Weighted clusters for the spin-1 Heisenberg model on a bond-depleted pyrochlore lattice, J = (1, 1, 1)

Spins 1 sit on an infinite pyrochlore lattice with 1/4 of its bonds removed. Its 3D cell has four sites (A, B1 to B3), and B1(0,0,1) is B1 shifted by (0,0,1) cells. Each cell's nine bonds form three symmetry classes:
class 1, J₁ = 1: A–B1(0,0,1), A–B2(0,1,1), A–B3(1,0,1) (making three-arm stars)
class 2, J₂ = 1: A–B1, A–B2, A–B3 (making three-arm stars)
class 3, J₃ = 1: B1–B2, B1–B3, B2–B3 (making triangles)
H = Σ J Sᵢ·Sⱼ counts each bond once, with ħ = 1. Bound the ground-state energy per site, e.

Bounds are rounded outwards (lower ones down, upper ones up), and a tiny safety margin can shift even round values. Gaps and percentages come from the printed numbers.

Let c₁, c₂, c₃ be the means of ⟨S·S⟩ over each class. Then e = 0.75 c₁ + 0.75 c₂ + 0.75 c₃. Adding angular momenta shows 3c₁ ≥ −4 on a three-arm star (A, B1(0,0,1), B2(0,1,1), B3(1,0,1)) and 3c₂ + 3c₃ ≥ −4 on a tetrahedron (A, B1, B2, B3). Multiplying by 0.25 and 0.25 and summing gives e ≥ −2.0000.

Any state bounds e from above. These repeat a unit along the given cell vectors, perhaps with commuting or disjoint gates on top, so that interval arithmetic can evaluate them on the infinite lattice.
optimized unit | repeated by | e ≤
eight unentangled spins | (1,1,0) (1,0,1) (0,1,1) | −1.25 + 10⁻⁶
eight spins with 18 commuting gates exp(−iθSᶻSᶻ), one a bond, in local axes | (1,1,0) (1,0,1) (0,1,1) | −1.5413
two 8-site clusters | (1,0,1) (1,0,−1) (1,−2,−1) | −1.4610
two 8-site clusters joined by four 3-site gates | (1,1,2) (1,−1,0) (0,1,−1) | −1.5678

For Anderson's cluster bound, spread one cell's total couplings, 3 for c₁, 3 for c₂ and 3 for c₃, over the matching terms in a cluster, to make an operator W. Averaged over its symmetry copies, ⟨W⟩ = 4e in the ground state, so e ≥ λ/4 for its lowest eigenvalue λ. The weights can be tuned, and other terms added with weights that cancel over equivalent places, since neither changes that average. These are five of 32 clusters tried with tuned weights, each the best trade-off of bound and simplicity in its size range, except IV, picked as a weaker contrast:
I, B1 with its four neighbours: B1, A(0,0,−1), A, B2, B3
II, A with five of its six neighbours: A, B1, B2, B3, B2(0,1,1), B3(1,0,1)
III, A with its six neighbours and one further site: A, B1, B2, B3, B1(0,0,1), B2(0,1,1), B3(1,0,1), A(0,0,−1)
IV, a class-3 bond with its four neighbours and two further sites: B1, B2, A, B3, A(0,0,−1), A(0,−1,−1), B3(0,0,−1), B3(0,−1,−1)
V, A with its six neighbours and three further sites: A, B1, B2, B3, B1(0,0,1), B2(0,1,1), B3(1,0,1), A(0,0,−1), A(−1,0,−1), A(0,−1,−1)

The table has certified lower bounds on e, with the number of free weights in brackets. The gap is from a row's best bound to the best trial state's energy, relative to that energy's magnitude, 1.5678.
cluster | sites | bonds by class | equal weights | tuned weights | added pair terms | added four-site terms | gap | seconds
I | 5 | 1+3+3 | −2.2501 | −2.0270 (2) | −2.0259 (4) | −2.0226 (5) | 29% | 0.2
II | 6 | 2+3+3 | −1.8751 | −1.8751 (2) | −1.8751 (6) | −1.8751 (12) | 20% | 0.2
III | 8 | 4+3+3 | −1.8004 | −1.7399 (4) | −1.7389 (16) | −1.7386 (51) | 11% | 2
IV | 8 | 2+5+3 | −2.2124 | −2.0146 (3) | −2.0113 (8) | −2.0111 (14) | 28% | 2
V | 10 | 6+3+3 | −1.8019 | −1.7325 (1) | −1.7322 (2) | not run | 10% | 28
On V, tuned weights close 30% of the gap from −1.8019 and added pair terms 0.13%. The 6 sites of II beat the 8 of IV by 0.136.

Number the sites of III from 1 to 8. Each row's terms share its weight evenly.
for | terms | equal weight | mean in a ground state of that W | tuned weight
c₁ | 1–5 | 0.75 | −1.245 | 0.89
c₁ | 1–6, 1–7 | 1.5 | −1.245 | 1.79
c₁ | 2–8 | 0.75 | −1.669 | 0.32
c₂ | 1–2 | 1 | −1.149 | 1.04
c₂ | 1–3, 1–4 | 2 | 0.000 | 1.96
c₃ | 2–3, 2–4 | 2 | 0.000 | 2.07
c₃ | 3–4 | 1 | −2.000 | 0.93
Equal weights let c₃ be −2.000 on 3–4 but 0.000 on the equivalent 2–3. Tuning gives these two terms the weights 0.93 and 1.0, and both means become −0.697 in a mixture of the tuned W's lowest states. For total Sᶻ = 2, 3, 4, 5, 6, W's lowest levels are −6.9610, −6.9610, −6.9610, −5.6476, −3.3244, and no other sector goes below the least of them. With these rounded weights, interval Cholesky factorization proves W ≥ −6.9610, so e ≥ −1.7403. The table's −1.7399 comes from a separate certificate, with the weights tuned to seven decimals.

The best lower bound is the table's entry for V with added pair terms, whose certificate isn't printed. So −1.7322 ≤ e ≤ −1.5678, which is 0.3178 to 0.4822 below the unentangled state's −1.25. Diagonalizing 12 sites with periods (1,0,0) (1,−1,1) (0,1,2) gives an uncertified −1.3936, which the upper bound rules out for the infinite lattice.
uncertified mean | optimum of cluster V | best trial state | difference × coefficient in e
c₁ | −1.2547 | −1.1124 | 0.1067
c₂ | −0.3692 | −0.4266 | −0.0431
c₃ | −0.6857 | −0.5515 | 0.1007
The last column adds up to 0.1643, which differs from cluster V's gap of 0.1644 owing to rounding.

Retuning cluster III, without added terms, at other values of J₃ gives these bounds, beside its uncertified means:
J₃ | e ≥ | c₁ | c₂ | c₃
0.25 | −1.5626 | −1.17 | −1.17 | 1.00
0.5 | −1.5001 | −1.22 | −0.66 | −0.24
0.75 | −1.6183 | −1.25 | −0.43 | −0.64
1.25 | −1.8842 | −1.29 | −0.23 | −0.80
1.5 | −2.0358 | −1.29 | −0.20 | −0.82
2 | −2.3462 | −1.30 | −0.16 | −0.84
Used as a trial state at another J₃, the original ground state has energy e + (0.75 c₃)(J₃ − 1), which can't be below that row's bound. Since e ≤ −1.5678, J₃ = 2 gives c₃ ≥ (−2.3462 + 1.5678)/0.75 ≥ −1.038 and J₃ = 0.5 gives c₃ ≤ (−1.5001 + 1.5678)/(−0.375) ≤ −0.180.